Ground state of 4 logarithmic charges on the interval (−1, 3) beside 3 fixed charges

4 classical unit charges move on the interval (−1, 3), with the pair energy −ln|x − x′|. Each also has the energy U(x) = −(3/2) ln|x + 1| − 5 ln|x| − 5 ln|x − 3|, from a charge 3/2 fixed at −1, a charge 5 fixed at 0 and a charge 5 fixed at 3. Find the lowest energy E₀, and how many charges lie on each side of 0.

Bounds, including the cost of any other n, are rounded outwards (lower ones down, upper ones up). Gaps come from the printed bounds.

With the order fixed, and the number n of charges left of 0, every term is convex, so the energy lies above its tangent plane and a stationary point is that sector's minimum. Following Stieltjes, let y = Π(x − x_i). The force on x_i from the other mobile charges is y″/(2y′), and must equal U′ = −(3/2)/(x + 1) − 5/x − 5/(x − 3). So (x³ − 2x² − 3x)y″ + (23x² − 19x − 30)y′ vanishes at all 4 zeros of y, and is a multiple of y. The leading power fixes the factor as 104x + λ, with λ still free.

Moving 104xy to the left leaves a tridiagonal eigenvalue problem for λ:
1 ↦ −104x
x ↦ −81x² − 19x − 30
x² ↦ −56x³ − 42x² − 66x
x³ ↦ −29x⁴ − 69x³ − 108x²
x⁴ ↦ −100x⁴ − 156x³
The leading minors of λ minus this matrix, by the three-term recursion, are
λ
λ² + 19λ − 3120
λ³ + 61λ² − 7668λ − 131040
λ⁴ + 130λ³ − 9507λ² − 775044λ + 9828000
λ⁵ + 230λ⁴ − 1031λ³ − 2001708λ² − 32986368λ + 1575624960

The last has 5 real roots. Each gives a y with a different n, as isolating its zeros in interval arithmetic shows, so every sector is covered. Σx and E use the unrounded zeros.
λ | Σx | zeros | n | E, at least
−182.289 | −2.838 | −0.928, −0.811, −0.649, −0.449 | 4 | −1.0925
−110.608 | −0.366 | −0.91, −0.762, −0.551, 1.857 | 3 | −11.7079
−43.183 | 1.959 | −0.881, −0.678, 1.461, 2.057 | 2 | −17.7973
21.36 | 4.185 | −0.826, 1.15, 1.682, 2.179 | 1 | −19.555701
84.72 | 6.37 | 0.903, 1.374, 1.828, 2.265 | 0 | −16.9113
Each sector attains its E, so −19.555701 ≤ E₀ ≤ −19.555700, with n = 1. Any other n costs at least 1.7 more. For n = 1, y ≈ x⁴ − 4.185x³ + 3.967x² + 2.477x − 3.479.

Cluster bounds, for comparison. Averaging over all subsets of m charges, E is 12/(m(m − 1)) times the mean energy of a subset in the weaker field tU, with t = (m − 1)/3. The same equation gives a subset's minimum. The last column is the gap per pair, relative to the unit coupling.
m | t | best positions | minimum | factor | lower bound | gap
2 | 1/3 | −0.824, 1.851 | −3.80970 | 6 | −22.859 | 55%
3 | 2/3 | −0.825, 1.344, 2.081 | −10.42876 | 2 | −20.858 | 22%